Carrying a lower bound's operators from one geometry to the next: one Si–C σ bond and one Si–H σ bond of silirane

Silirane (C₂H₆Si, SMILES C1C[SiH2]1, with its heavy atoms numbered from the left). Bond lengths in Å: C1–Si 1.88; Si–H9 1.45. We keep 4 electrons in 4 atom-centred combinations of RHF/cc-pVDZ orbitals, and freeze the other 28. They are 1 = sp(C1→Si), 2 = sp(Si→C1), 3 = sp(Si→H9), 4 = s(H9).

Let a_p and b_p remove an up and a down electron from orbital p, and E_pq = a_p†a_q + b_p†b_q. Then H = Σ h_pq E_pq + ½ Σ (pq|rs) (E_pq E_rs − δ_qr E_ps) is defined by these rounded integrals, with h_pq = h_qp and (pq|rs) = (qp|rs) = (rs|pq). Any others are set to zero. That can drop small repulsion integrals, apart from their mean field, which we add to h. With that and the rounding, this H is only a model of the active space. Energies are in millihartree.
h11 = −1328, h22 = −1256, h33 = −1294, h44 = −1386, h12 = −276, h13 = −3, h14 = −8, h23 = −137, h34 = −332
(11|11) = 705, (11|22) = 363, (11|33) = 263, (11|44) = 203, (22|22) = 453, (22|33) = 382, (22|44) = 287, (33|33) = 482, (33|44) = 404, (44|44) = 785
(12|12) = 15, (13|13) = 3, (23|23) = 46, (24|24) = 5, (34|34) = 15
(11|12) = 10, (11|13) = −18, (11|23) = 22, (11|24) = 6, (11|34) = −9, (22|12) = 27, (22|13) = −3, (22|23) = 32, (22|24) = 4, (22|34) = −2, (33|13) = 3, (33|23) = 19, (33|24) = −4, (33|34) = 25, (44|12) = −5, (44|13) = 2, (44|23) = 14, (44|24) = −18, (44|34) = 18
(12|23) = 7, (12|34) = −2, (13|23) = −6, (23|24) = −2, (23|34) = 3, (24|34) = −2

E₀ is the lowest energy of this finite-basis H for 4 electrons with total spin 0. ⟨H⟩ is linear in the moments γ_pq = ⟨E_pq⟩ and Γ(pq|rs) = ⟨E_pq E_rs⟩ − δ_qr γ_ps, the spin-free one- and two-electron reduced density matrices (RDMs). As H is real, we can take the state to be real, with γ_pq = γ_qp and Γ(pq|rs) = Γ(rs|pq) = Γ(qp|sr). Minimizing ⟨H⟩ over all values of the moments that meet a chosen set of necessary conditions is a semidefinite program, and gives a lower bound (the variational 2-RDM method, or bootstrap).

Our operators are the excitations E_pq, the triplet excitations M_pq = √6 b_p†a_q, the singlet pairs S_pq = b_q a_p + b_p a_q, the triplet pairs T_pq = √6 a_q a_p, the hole pairs S† and T†, and c_p = √2 a_p and c†. The square roots only clear fractions. Averaging a state over all directions of its spin leaves γ and Γ unchanged, so we always do so, for trial states too. Then γ and Γ determine the averages of our operators' products.

The N-representability conditions that we impose are:
- Sum rules, two for the number of electrons and one for the total spin: Σ γ_pp = 4, Σ_r Γ(pq|rr) = 3γ_pq and Σ_r Γ(pr|rq) = 0.
- Box bounds: 0 ≤ γ_pp ≤ 2, 0 ≤ Γ(pp|qq) ≤ 4, and any other γ is within ±1 and Γ within ±2.
- ⟨A†A⟩ ≥ 0 for each single operator A above.
- The square O†O has ⟨O†O⟩ ≥ 0 for every real combination O of the operators in a chosen basis, so that their moment matrix ⟨A†B⟩ is positive semidefinite. It has a block for each type of operator, and the constant 1 counts as type E. Complete blocks give the P (S, T), Q (S†, T†) and G (E, M) conditions.

This H is small enough to diagonalize, so we do that first. To make a trial state, we take the main kets of the exact lowest state, and optimize and round their amplitudes. This trial state, which we don't normalize, gives an upper bound. In its kets, pq creates the singlet pair a_p†b_q† + a_q†b_p†, and pp creates a_p†b_p†.
ψ = 100|11 34⟩ + 95|12 34⟩ + 94|11 44⟩ + 91|12 44⟩ + 75|11 33⟩ + 70|12 33⟩ + 59|22 34⟩ + 58|22 44⟩ + 43|22 33⟩ − 10|14 33⟩ + 8|13 44⟩ − 7|14 22⟩ + 6|11 24⟩ − 4|13 22⟩ − 4|24 33⟩ − 3|11 22⟩ + 3|11 23⟩ + 3|23 44⟩
Its energy is U ≈ −4351.005, and its correlation energy, counted from the determinant of its most occupied natural orbitals, is 21. The orbitals hold 1.20, 0.80, 0.90 and 1.11 electrons, each rounded separately. By the gap we mean U minus the lower bound, and by a gain or loss a rise or fall of the lower bound. We also solve with complete blocks beforehand, and use that bound and E₀ to judge our progress and decide when to stop.

We start with these operators in the basis:
Complete blocks: S, S†, T, T†
The bound is then −4357.79.

At each step we look for single operators or small groups that would rule out the current minimizer, and shortlist them, mainly by cheap estimates that use ψ. We try each candidate by solving again, and keep the one that raises the bound most per operator. Those that we show or work through are picked afterwards: the winner, and a sample that favours large gains and violations. Choices are made before rounding, and ties or very near ties are broken arbitrarily. Gains, losses and computed bounds follow from the rounded gaps, so a very small gain or loss shows as zero. Moments, matrix entries, weights and other diagnostics are each rounded from unrounded values, so they can disagree in the last digits, or show as zero when small. Numbers are computed in floating point unless they are called proved. Proved bounds are rounded outwards, and the windows between them come from the printed numbers, as do percentages. By the minimizer we mean the optimal moments, taken near their analytic centre if they aren't unique.

In tables, O combines the new operators, and perhaps some already in the basis, so that its square has a negative average at the minimizer.

Steps 1 to 6, showing only what we keep:
step | gap | add | O | ⟨O†O⟩ | in ψ | gain
1 | 6.78 | M33, M43 | M43 + 0.7 M33 | −0.034 | 0.0062 | 1.88
2 | 4.90 | M34 | M34 − 0.93 M33 | −0.0085 | 0.010 | 0.55
3 | 4.35 | E11, E12, E33, E34 | E11 − E33 − 0.8 E12 + 0.4 E34 | −0.19 | 0.13 | 0.80
4 | 3.55 | M12 | M43 + 0.7 M33 + 0.2 M12 | −0.016 | 0.034 | 0.72
5 | 2.832 | E21, E22 | E11 − 0.9 E12 − 0.7 E22 + 0.5 E21 − 0.3 E33 | −0.034 | 0.032 | 0.976
6 | 1.856 | M44 | M34 + 0.8 M44 − 0.6 M33 − 0.6 M43 − 0.1 M12 | −0.0058 | 0.010 | 0.182

With 11 operators added, the gap is 1.674. We stop here, and accept this gap against the 0.536 that complete blocks would leave. We try removing each operator in turn, and drop T12, T13, T14, T23, T24 and T34, which add little. The gap is then 1.674.

The dual solution is a certificate: it writes ⟨H⟩ as the bound plus nonnegative terms, such as weighted squares. A term's slack is its value in ψ, so the slacks add up to the gap and show where the bound, or ψ, falls short. In a tight certificate, an operator's square can therefore have a large weight only if the operator nearly annihilates ψ. A certificate's split into squares isn't unique, so squares that we quote in different places can come from different splits.

The sum-of-squares certificate for the conditions that we chose, rounded to rational numbers and verified in exact arithmetic, proves E₀ ≥ −4352.679. These are some of its main squares:
weight | operator | slack
100 | S11† + 0.72 S12† − 0.11 S33† + 0.1 S44† + … | 0.05
76 | S12 − 0.78 S11 − 0.31 S22 + 0.21 S13 + … | 0.14
75 | S44† + 0.43 S34† − 0.34 S33† − 0.31 S23† + … | 0.13
67 | M33 − 0.83 M34 + 0.81 M43 − 0.37 M44 + … | 0.27
The operator S11† + 0.8 S12† puts an electron into the bonding combination of sp(C1→Si) and sp(Si→C1), φ1 + 0.8φ2 (where φ_p is orbital p), which already holds 1.98 electrons. So its square averages to only 0.036 in ψ, against 0.45 for S11† alone.
The operator S12 − 0.8 S11 takes an electron from the antibonding combination of sp(Si→C1) and sp(C1→Si), φ2 − 0.8φ1, which holds only 0.02 electrons. So its square averages to only 0.030 in ψ, against 1.1 for S12 alone.
The operator S44† + 0.9 S34† puts an electron into the bonding combination of s(H9) and sp(Si→H9), φ4 + 0.9φ3, which already holds 1.98 electrons. So its square averages to only 0.030 in ψ, against 0.63 for S44† alone.

With the trial state, we have proved −4352.679 ≤ E₀ ≤ −4351.004, a window of 1.675, or 8.0% of ψ's correlation energy. Our earlier diagonalization gave E₀ ≈ −4351.142, so the lower bound is off by 1.537 and the upper by 0.138.

The next geometry: one Si–C σ bond and one Si–H σ bond of silirane with its Si–H9 bond stretched to 1.70 Å. We number each geometry's orbitals to match the last as well as we can, by their names, integrals and mean-field density, and carry each operator over by those numbers. H now has these integrals:
h11 = −1313, h22 = −1227, h33 = −1287, h44 = −1295, h12 = −278, h13 = 4, h14 = −6, h23 = −131, h24 = 2, h34 = −244
(11|11) = 706, (11|22) = 364, (11|33) = 258, (11|44) = 189, (22|22) = 456, (22|33) = 375, (22|44) = 260, (33|33) = 482, (33|44) = 369, (44|44) = 732
(12|12) = 15, (13|13) = 3, (23|23) = 42, (24|24) = 3, (34|34) = 12
(11|12) = 10, (11|13) = −19, (11|14) = −2, (11|23) = 20, (11|24) = 6, (11|34) = −9, (22|12) = 28, (22|13) = −3, (22|23) = 30, (22|24) = 4, (22|34) = −5, (33|13) = 4, (33|23) = 19, (33|24) = −4, (33|34) = 18, (44|12) = −4, (44|13) = 3, (44|23) = 12, (44|24) = −13, (44|34) = 10
(12|13) = −2, (12|23) = 6, (12|34) = −2, (13|23) = −6, (23|24) = −3, (23|34) = 2, (24|34) = −2

As before, we first diagonalize H, solve with complete blocks, and make a trial state:
ψ = 100|11 34⟩ + 96|12 34⟩ + 86|11 44⟩ + 84|12 44⟩ + 72|11 33⟩ + 67|12 33⟩ + 60|22 34⟩ + 54|22 44⟩ + 41|22 33⟩ − 11|14 33⟩ + 9|13 44⟩ + 7|11 24⟩ − 7|14 22⟩ − 5|24 33⟩ − 4|13 22⟩ + 4|23 44⟩ + 3|11 23⟩ + 2|14 23⟩
Its energy is U ≈ −4138.393, and its correlation energy, counted from the determinant of its most occupied natural orbitals, is 25. The orbitals hold 1.20, 0.80, 0.92 and 1.08 electrons.

With the same 37 operators, the bound is −4140.262 and the gap is 1.869. This is what removing some of them would lose, for the last H and for this one:
operator | loss before | loss now
E33 | 0.309 | 1.43
M33 | 1.198 | 0.894
M44 | 0.182 | 0.167
S13 | 0.413 | 0.391
S23 | 0.454 | 0.488
S11† | 10.48 | 22.91
S13† | 0.162 | 0.410
T12† | 14.50 | 16.75
T14† | 0.044 | 0.071

If a square averages to −v at the minimizer, forcing it up to zero should raise the bound by about kv²/2, where k is its stiffness. A new operator often gains more than that, since it allows other squares too. One extra solve gives the stiffness of every square: 1/k = gᵀ(∇²Φ)⁻¹g, where g is the gradient of that average with respect to the independent moments, and Φ = −μ Σ log det is the interior-point solver's barrier, summed over the blocks and scalar inequalities, at the central path's point with μ = gap/200.

Step 1. The gap is 1.869. We try 28 candidates, and show 7.
Slack in each block or other part of the certificate, leaving out any that rounds to zero: E 0.40, M 0.18, S 0.56, S† 0.53, T† 0.20.
The off-diagonal moments that lower the minimizer's energy most, relative to ψ, are Γ(23|32) = −0.390 (−0.372 in ψ; coefficient 42 in ⟨H⟩, counting every term with this moment), Γ(23|23) = −0.011 (0.003 in ψ; coefficient 42 in ⟨H⟩) and Γ(11|34) = 1.176 (1.159 in ψ; coefficient −18 in ⟨H⟩).
add | lowest eigenvector of the enlarged matrix | eigenvalue −v | eigenvector's square in ψ | k | kv²/2 | gain
E32, E41, E42 | 0.7 E41 + 0.7 E32 − 0.1 E42 − 0.04 E33 + … | −0.018 | 0.017 | 1600 | 0.26 | 0.242
E44 | 0.7 E11 − 0.5 E12 + 0.4 E21 − 0.2 E44 + … | −0.0010 | 0.0026 | 80000 | 0.040 | 0.093
M11, M21 | 0.6 M34 − 0.5 M21 − 0.4 M11 + 0.3 M43 + … | −0.036 | 0.0036 | 270 | 0.17 | 0.227
M13 | 0.7 M34 + 0.6 M44 + 0.3 M43 − 0.08 M13 + … | −0.0023 | 0.0019 | 8800 | 0.023 | 0.064
M21 | 0.6 M12 − 0.6 M34 − 0.4 M43 + 0.4 M21 + … | −0.022 | 0.0030 | 200 | 0.048 | 0.044
M21, M22 | 0.6 M34 − 0.5 M21 + 0.4 M22 + 0.3 M43 + … | −0.037 | 0.0035 | 300 | 0.21 | 0.227
M24 | 0.7 M34 + 0.6 M44 + 0.3 M43 + 0.06 M24 + … | −0.0023 | 0.0014 | 8900 | 0.024 | 0.052
We keep M11 and M21. The operator M21 + 1.2 M11 puts an electron into the bonding combination of sp(Si→C1) and sp(C1→Si), φ2 + 1.2φ1, which already holds 1.98 electrons. So its square averages to only 0.069 in ψ, against 1.9 for M21 alone. The new certificate has M21 in the square of M33 + 0.95 M11 + 0.7 M44 + 0.62 M21 + …, with weight 12.

With 2 operators added, the gap is 1.642. We stop here, and accept this gap against the 0.551 that complete blocks would leave. We try removing each operator in turn, and drop E34, which adds little. The gap is then 1.658.

The sum-of-squares certificate for the conditions that we chose, rounded to rational numbers and verified in exact arithmetic, proves E₀ ≥ −4140.052. These are some of its main squares:
weight | operator | slack
97 | S44† − 0.41 S33† + 0.34 S34† − 0.09 S23† + … | 0.13
82 | S11† + 0.75 S12† − 0.19 S23† − 0.17 S13† + … | 0.12
56 | S12 − 0.77 S11 − 0.33 S22 − 0.27 S23 + … | 0.19
52 | M33 − 0.72 M34 + 0.66 M43 + 0.24 M11 + … | 0.17
The operator S44† + 0.9 S34† puts an electron into the bonding combination of s(H9) and sp(Si→H9), φ4 + 0.9φ3, which already holds 1.97 electrons. So its square averages to only 0.046 in ψ, against 0.61 for S44† alone.

With the trial state, we have proved −4140.052 ≤ E₀ ≤ −4138.392, a window of 1.660, or 6.6% of ψ's correlation energy. Our earlier diagonalization gave E₀ ≈ −4138.526, so the lower bound is off by 1.526 and the upper by 0.134.

The next geometry: one Si–C σ bond and one Si–H σ bond of silirane with its Si–H9 bond stretched to 2.00 Å. H now has these integrals:
h11 = −1296, h22 = −1197, h33 = −1251, h44 = −1208, h12 = −282, h13 = 10, h14 = −4, h23 = −121, h24 = 1, h34 = −165
(11|11) = 706, (11|22) = 365, (11|33) = 253, (11|44) = 175, (22|22) = 459, (22|33) = 366, (22|44) = 234, (33|33) = 468, (33|44) = 329, (44|44) = 682
(12|12) = 15, (13|13) = 3, (23|23) = 39, (24|24) = 2, (34|34) = 10
(11|12) = 10, (11|13) = −19, (11|14) = −3, (11|23) = 16, (11|24) = 5, (11|34) = −10, (22|12) = 28, (22|13) = −3, (22|23) = 28, (22|24) = 3, (22|34) = −8, (33|13) = 4, (33|23) = 18, (33|24) = −4, (33|34) = 11, (44|12) = −3, (44|13) = 3, (44|14) = 2, (44|23) = 10, (44|24) = −9, (44|34) = 2
(12|13) = −2, (12|23) = 5, (12|34) = −2, (13|23) = −6, (23|24) = −3

As before, we first diagonalize H, solve with complete blocks, and make a trial state:
ψ = 200|11 34⟩ + 194|12 34⟩ + 156|11 44⟩ + 156|12 44⟩ + 131|11 33⟩ + 122|22 34⟩ + 120|12 33⟩ + 103|22 44⟩ + 73|22 33⟩ − 27|14 33⟩ + 20|13 44⟩ − 19|14 22⟩ + 18|11 24⟩ − 12|24 33⟩ − 9|13 22⟩ + 9|23 44⟩ + 8|11 23⟩ − 4|11 22⟩ + 3|14 23⟩
Its energy is U ≈ −3934.860, and its correlation energy, counted from the determinant of its most occupied natural orbitals, is 32. The orbitals hold 1.19, 0.81, 0.92 and 1.08 electrons.

With the same 38 operators, the bound is −3936.532 and the gap is 1.672. This is what removing some of them would lose, for the last H and for this one:
operator | loss before | loss now
E33 | 5.59 | 7.48
M12 | 0.379 | 0.314
M44 | 0.167 | 0.170
S11 | 0.373 | 0.657
S14† | 0.097 | 0.179
T12† | 16.19 | 16.54
T23† | 0.127 | 0.208

Step 1. The gap is 1.672. We try 26 candidates, and show 9.
Off the diagonal, the energy is lowered most by Γ(23|32) = −0.405 (−0.370 in ψ; coefficient 39 in ⟨H⟩), Γ(11|34) = 1.140 (1.118 in ψ; coefficient −20 in ⟨H⟩) and Γ(23|23) = −0.007 (0.003 in ψ; coefficient 39 in ⟨H⟩).
add | eigenvector | −v | in ψ | k | kv²/2 | gain
1 | 0.7 E11 − 0.5 E12 + 0.3 E21 − 0.4 + … | −0.00055 | 0.0011 | 640000 | 0.10 | 0.096
E13, E14, E23 | 0.8 E23 + 0.5 E14 + 0.3 E13 − 0.1 E22 + … | −0.011 | 0.021 | 1600 | 0.10 | 0.087
E41 | 0.6 E11 − 0.6 E12 − 0.5 E22 + 0.03 E41 + … | −0.00037 | 0.0014 | 660000 | 0.045 | 0.055
E41, E42 | 0.6 E11 − 0.5 E12 − 0.5 E22 + 0.3 E21 + … | −0.0016 | 0.0023 | 31000 | 0.040 | 0.121
E42 | 0.6 E11 − 0.6 E12 − 0.5 E22 + 0.04 E42 + … | −0.00071 | 0.0015 | 340000 | 0.086 | 0.102
E43 | 0.7 E11 − 0.4 E12 + 0.4 E21 − 0.2 E43 + … | −0.0059 | 0.0057 | 1800 | 0.031 | 0.070
E44 | 0.7 E11 − 0.5 E12 − 0.3 E22 − 0.1 E44 + … | −0.00069 | 0.0013 | 280000 | 0.067 | 0.096
M14 | 0.6 M34 − 0.5 M11 + 0.4 M12 − 0.09 M14 + … | −0.0023 | 0.0025 | 6000 | 0.016 | 0.069
M41 | 0.6 M33 + 0.4 M11 + 0.4 M43 − 0.05 M41 + … | −0.00057 | 0.0023 | 39000 | 0.006 | 0.019
We keep E42, which moves an electron from sp(Si→C1) to s(H9). The new certificate has E42 in the square of E11 − 0.96 E12 − 0.84 E22 + 0.05 E42 + …, with weight 70, and its cross terms with E42 supply 7.2 of the coefficient 10 of Γ(11|24) in ⟨H⟩.

Step 2. The gap is 1.570. We try 23 candidates, and show 6.
Slack by part: E 0.24, M 0.35, S 0.24, S† 0.54, T† 0.20.
add | eigenvector | −v | in ψ | k | kv²/2 | gain
E32, E41 | 0.8 E41 + 0.5 E32 − 0.3 E42 + 0.09 E22 + … | −0.011 | 0.020 | 1500 | 0.091 | 0.060
E41 | 0.6 E11 − 0.5 E12 − 0.5 E22 − 0.2 E41 + … | −0.00055 | 0.0019 | 50000 | 0.008 | 0.019
E43 | 0.7 E11 − 0.4 E12 + 0.4 E21 − 0.2 E43 + … | −0.0066 | 0.0063 | 1700 | 0.037 | 0.073
M14 | 0.7 M34 − 0.5 M11 + 0.3 M12 − 0.09 M14 + … | −0.0019 | 0.0026 | 8000 | 0.014 | 0.062
M41 | 0.6 M43 + 0.6 M33 − 0.4 M34 − 0.03 M41 + … | −0.00039 | 0.0029 | 66000 | 0.005 | 0.012
M42 | 0.8 M43 + 0.4 M33 − 0.3 M44 − 0.04 M42 + … | −0.00039 | 0.0040 | 11000 | 0.001 | 0.009
We keep E43, which moves an electron from sp(Si→H9) to s(H9). The new certificate has E43 in the square of E11 − 0.94 E12 − 0.8 E22 − 0.023 E43 + …, with weight 70, and its cross terms with E43 supply −3.2 of the coefficient −20 of Γ(11|34) in ⟨H⟩.

Step 3. The gap is 1.497. We try 24 candidates, and show 8.
add | eigenvector | −v | in ψ | k | kv²/2 | gain
E14, E23 | 0.7 E14 + 0.6 E23 − 0.2 E22 + 0.2 E33 + … | −0.0090 | 0.025 | 1200 | 0.049 | 0.045
E32, E41 | 0.7 E41 + 0.6 E32 − 0.2 E42 − 0.2 E11 + … | −0.011 | 0.023 | 1200 | 0.073 | 0.090
E34 | 0.6 E11 − 0.5 E12 − 0.4 E22 + 0.07 E34 + … | −0.00029 | 0.0012 | 9400 | <0.001 | 0.001
E41 | 0.6 E11 − 0.5 E12 − 0.4 E22 − 0.2 E41 + … | −0.0015 | 0.0026 | 23000 | 0.026 | 0.067
M14 | 0.7 M34 − 0.5 M11 − 0.3 M33 − 0.08 M14 + … | −0.0017 | 0.0028 | 8500 | 0.012 | 0.046
M24 | 0.8 M34 − 0.4 M33 + 0.3 M44 + 0.05 M24 + … | −0.00083 | 0.0034 | 3000 | 0.001 | 0.019
M32 | 0.6 M12 − 0.6 M11 − 0.4 M44 − 0.03 M32 + … | −0.00018 | 0.0026 | 6900 | <0.001 | 0.009
M41 | 0.7 M43 + 0.5 M33 + 0.4 M11 − 0.05 M41 + … | −0.00088 | 0.0031 | 25000 | 0.010 | 0.040
We keep E41, which moves an electron from sp(C1→Si) to s(H9). The new certificate has E41 in the square of E11 − 0.94 E12 − 0.8 E22 − 0.1 E41 + …, with weight 69.

With 3 operators added, the gap is 1.430. We stop here, and accept this gap against the 0.445 that complete blocks would leave. We try removing each operator in turn, but drop none.

The sum-of-squares certificate for the conditions that we chose, rounded to rational numbers and verified in exact arithmetic, proves E₀ ≥ −3936.290. These are some of its main squares:
weight | operator | slack
99 | S44† + 0.41 S34† − 0.27 S33† − 0.1 S23† + … | 0.16
69 | E11 − 0.94 E12 − 0.8 E22 + 0.56 E21 + … | 0.21
43 | S44 − 0.91 S34 + 0.22 S23 + 0.17 S33 + … | 0.07
33 | M33 + 0.67 M11 + 0.5 M43 − 0.47 M34 + … | 0.18
To see why S44† and S34† go together, note that S44†|12 33⟩ = −S34†|12 34⟩. These kets have amplitudes 120 and 194 in ψ, so they cancel in S44† + 0.62 S34†. Its square averages to 0.0014 in ψ, against 0.52 for S44† alone.

With the trial state, we have proved −3936.290 ≤ E₀ ≤ −3934.859, a window of 1.431, or 4.5% of ψ's correlation energy. Our earlier diagonalization gave E₀ ≈ −3934.883, so the lower bound is off by 1.407 and the upper by 0.024.

The next geometry: one Si–C σ bond and one Si–H σ bond of silirane with its Si–H9 bond stretched to 2.90 Å. H now has these integrals:
h11 = −1255, h22 = −1136, h33 = −1117, h44 = −1015, h12 = −285, h13 = 22, h14 = 3, h23 = −101, h24 = 1, h34 = −54
(11|11) = 705, (11|22) = 367, (11|33) = 247, (11|44) = 143, (22|22) = 466, (22|33) = 349, (22|44) = 180, (33|33) = 418, (33|44) = 238, (44|44) = 586
(12|12) = 16, (13|13) = 3, (23|23) = 34, (24|24) = 2, (34|34) = 7
(11|12) = 10, (11|13) = −16, (11|14) = −5, (11|23) = 7, (11|24) = 5, (11|34) = −13, (22|12) = 30, (22|13) = −4, (22|23) = 22, (22|24) = 3, (22|34) = −14, (33|13) = 4, (33|23) = 18, (33|24) = −3, (44|12) = −2, (44|13) = 2, (44|23) = 7, (44|24) = −3, (44|34) = −7
(12|13) = −2, (12|23) = 3, (12|34) = −2, (13|23) = −4, (23|24) = −4

As before, we first diagonalize H, solve with complete blocks, and make a trial state:
ψ = 100|11 34⟩ + 97|12 34⟩ + 63|22 34⟩ + 62|12 44⟩ + 60|11 44⟩ + 43|22 44⟩ + 41|11 33⟩ + 38|12 33⟩ + 23|22 33⟩ + 14|11 24⟩ − 14|14 22⟩ − 13|14 33⟩ + 9|13 44⟩ − 6|24 33⟩ + 4|11 23⟩ − 4|13 22⟩ + 4|23 44⟩
Its energy is U ≈ −3538.517, and its correlation energy, counted from the determinant of its most occupied natural orbitals, is 55. The orbitals hold 1.18, 0.82, 0.90 and 1.10 electrons.

With the same 41 operators, the bound is −3540.152 and the gap is 1.635. This is what removing some of them would lose, for the last H and for this one:
operator | loss before | loss now
E21 | 2.27 | 2.96
S13† | 0.542 | 1.85
S33† | 0.691 | 1.57
S44† | 4.53 | 9.78
T13† | 2.32 | 5.13
T23† | 0.130 | 0.552

We add nothing here, and accept this gap against the 0.590 that complete blocks would leave. We try removing each operator in turn, and drop T14†, which adds little. The gap is then 1.660.

The sum-of-squares certificate for the conditions that we chose, rounded to rational numbers and verified in exact arithmetic, proves E₀ ≥ −3540.177. These are some of its main squares:
weight | operator | slack
63 | E11 − 0.9 E12 − 0.78 E22 + 0.57 E21 + … | 0.29
60 | S11† + 0.73 S12† − 0.18 S13† − 0.17 S23† + … | 0.11
34 | M11 − 0.8 M12 + 0.76 M33 + 0.7 M44 + … | 0.33
34 | S12 − 0.86 S11 − 0.23 S23 − 0.2 S22 + … | 0.10
Note that E12|12 34⟩ = E11|11 34⟩. These kets have amplitudes 97 and 100 in ψ, so they cancel in E12 − 0.97 E11. Its square averages to 0.068 in ψ, against 1.4 for E12 alone.

With the trial state, we have proved −3540.177 ≤ E₀ ≤ −3538.517, a window of 1.660, or 3.0% of ψ's correlation energy. Our earlier diagonalization gave E₀ ≈ −3538.611, so the lower bound is off by 1.566 and the upper by 0.094.

Here is a summary, with the gap that each H has if we give it the final basis, or complete blocks:
Si–H9 in Å | gap at first | added | dropped | kept | gap then | with the final basis | with complete blocks
1.45 | 6.78 | 11 | 6 | 37 | 1.674 | 1.380 | 0.536
1.7 | 1.869 | 2 | 1 | 38 | 1.658 | 1.471 | 0.551
2 | 1.672 | 3 | 0 | 41 | 1.430 | 1.479 | 0.445
2.9 | 1.635 | 0 | 1 | 40 | 1.660 | 1.660 | 0.590